The fourth electron miniband of a nonpolar ZnO/MgZnO superlattice with ten layers in 21.8 nm

At zero in-plane momentum, an electron's envelope u(z) has H = −(d/dz) p (d/dz) + V, with p = (38.1/m) meV nm² for a relative mass m. These model layers repeat without end:

layer | material | d (nm) | V (meV) | m
1 | Mg0.3Zn0.7O | 0.5 | 420 | 0.3
2 | ZnO | 3.5 | 0 | 0.24
3 | Mg0.3Zn0.7O | 0.8 | 420 | 0.3
4 | ZnO | 4 | 0 | 0.24
5 | Mg0.3Zn0.7O | 0.8 | 420 | 0.3
6 | ZnO | 2.5 | 0 | 0.24
7 | Mg0.3Zn0.7O | 1.2 | 420 | 0.3
8 | ZnO | 4 | 0 | 0.24
9 | Mg0.3Zn0.7O | 1 | 420 | 0.3
10 | ZnO | 3.5 | 0 | 0.24

Enclose miniband 4 for all Bloch vectors, in meV.

All bounds are rounded outwards (lower ones down, upper ones up). Widths, gaps and percentages come from the printed bounds.

A free (Neumann) cut lets u jump, so it can only lower the levels. A hard (Dirichlet) one forces u = 0, and can only raise them. Neither leaves any dependence on the Bloch vector. Cutting all ten interfaces leaves boxes with levels V + p(jπ/d)², from j = 0 if free and j = 1 if hard. Here p ≈ 127, 158.75, 127, 158.75, 127, 158.75, 127, 158.75, 127, 158.75 and pπ²/d² ≈ 5014, 128, 1958, 97.9, 1958, 251, 870, 97.9, 1253, 128. Rounded outwards, the free levels start 0, 0, 0, 0, 0 and the hard ones 98, 98, 128, 128, 251.

Cutting through the middles of layers 1, 3, 5, 7 and 9 leaves five wells.

between layers | lowest free levels ≥ | lowest hard levels ≤
1 and 3 | 43.20, 194.96 | 88.10, 353.53
3 and 5 | 41.18, 170.61 | 66.57, 267.05
5 and 7 | 79.32 | 130.08
7 and 9 | 46.17, 182.55 | 61.66, 247.20
9 and 1 | 45.21, 199.92 | 85.32, 342.33

Sorted, these put miniband 4 in [46.17, 88.10] and miniband 5 above 79.32, which doesn't separate them.

Each level is certified by a count. A layer's solution with end values u and w gives ⟨H − E⟩ = a(u² + w²) − 2buw, where q = √(|E − V|/p), a = pq cot qd and b = pq/sin qd (hyperbolic if E < V). Adding these forms gives an exact Schur complement, a cyclic matrix in which neighbouring interfaces couple by −b (the last by +b if u is antiperiodic). So the levels below E number Σ ⌊qd/π⌋, over layers with E > V, plus that matrix's negative pivots (Wittrick–Williams).

By Floquet theory the bottom of miniband 4 is the fourth antiperiodic level. At E = 78.08, with p and q unrounded in the later columns:

layer | E − V | q | qd | a | b
1 | −341.92 | 1.6408 | 0.820 | 308.583 | 227.596
2 | 78.08 | 0.7013 | 2.455 | −135.725 | 175.546
3 | −341.92 | 1.6408 | 1.313 | 240.921 | 120.910
4 | 78.08 | 0.7013 | 2.805 | −318.445 | 337.346
5 | −341.92 | 1.6408 | 1.313 | 240.921 | 120.910
6 | 78.08 | 0.7013 | 1.753 | −20.546 | 113.214
7 | −341.92 | 1.6408 | 1.969 | 216.667 | 59.337
8 | 78.08 | 0.7013 | 2.805 | −318.445 | 337.346
9 | −341.92 | 1.6408 | 1.641 | 224.652 | 83.932
10 | 78.08 | 0.7013 | 2.455 | −135.725 | 175.546

From the interface before layer 1, the diagonal is 172.858, 172.858, 105.196, −77.524, −77.524, 220.375, 196.121, −101.778, −93.793, 88.927 and the corner entry 175.546. These rounded entries have pivots 173, −127, 348, −120, 875, 204, 133, −128, 794, 0.23, of the same signs as the exact ones, so the count is 0 + 3 = 3 and the bottom is above 78.08.

The top of miniband 4 is the fourth periodic level. At E = 78.61:

layer | E − V | q | qd | a | b
1 | −341.39 | 1.6395 | 0.820 | 308.502 | 227.633
2 | 78.61 | 0.7037 | 2.463 | −138.518 | 177.951
3 | −341.39 | 1.6395 | 1.312 | 240.806 | 120.959
4 | 78.61 | 0.7037 | 2.815 | −329.545 | 347.965
5 | −341.39 | 1.6395 | 1.312 | 240.806 | 120.959
6 | 78.61 | 0.7037 | 1.759 | −21.303 | 113.724
7 | −341.39 | 1.6395 | 1.967 | 216.525 | 59.385
8 | 78.61 | 0.7037 | 2.815 | −329.545 | 347.965
9 | −341.39 | 1.6395 | 1.640 | 224.520 | 83.982
10 | 78.61 | 0.7037 | 2.463 | −138.518 | 177.951

From the interface before layer 1, the diagonal is 169.984, 169.984, 102.288, −88.739, −88.739, 219.503, 195.222, −113.020, −105.025, 86.002 and the corner entry −177.951. These rounded entries have pivots 170, −135, 337, −132, 828, 202, 131, −140, 760, −0.065, of the same signs as the exact ones, so the count is 0 + 4 = 4 and the top is below 78.61.

Bisecting on the same count gives the levels for each choice of cut:

cut at | bottom ≥ | top ≤ | excess over the last row's width | time
every interface | 0 | 128 | 2.5×10⁴% | –
every barrier | 46.17 | 88.10 | 7979% | 0.9 s
middle of layer 1 only | 56.6 | 78.7 | 4158% | 0.2 s on average
middle of layer 2 only | 68.9 | 101.9 | 6258% | –
middle of layer 3 only | 73.1 | 83.4 | 1885% | –
middle of layer 4 only | 57.7 | 98.1 | 7684% | –
middle of layer 5 only | 78.07 | 79.52 | 179% | –
middle of layer 6 only | 77.987 | 78.741 | 45% | –
middle of layer 7 only | 78.087 | 78.668 | 12% | –
middle of layer 8 only | 57.2 | 101.2 | 8378% | –
middle of layer 9 only | 74.50 | 81.78 | 1303% | –
middle of layer 10 only | 68.1 | 102.2 | 6470% | –
no cut | 78.089 | 78.608 | – | 0.2 s

With no cut, the bottom is also at most 78.090 and the top at least 78.607, so the width lies in [0.517, 0.519]. Miniband 3 ends in [56.660, 56.661], so the gap below lies in [21.428, 21.430]. Miniband 5 starts in [102.170, 102.171], so the gap above lies in [23.562, 23.564].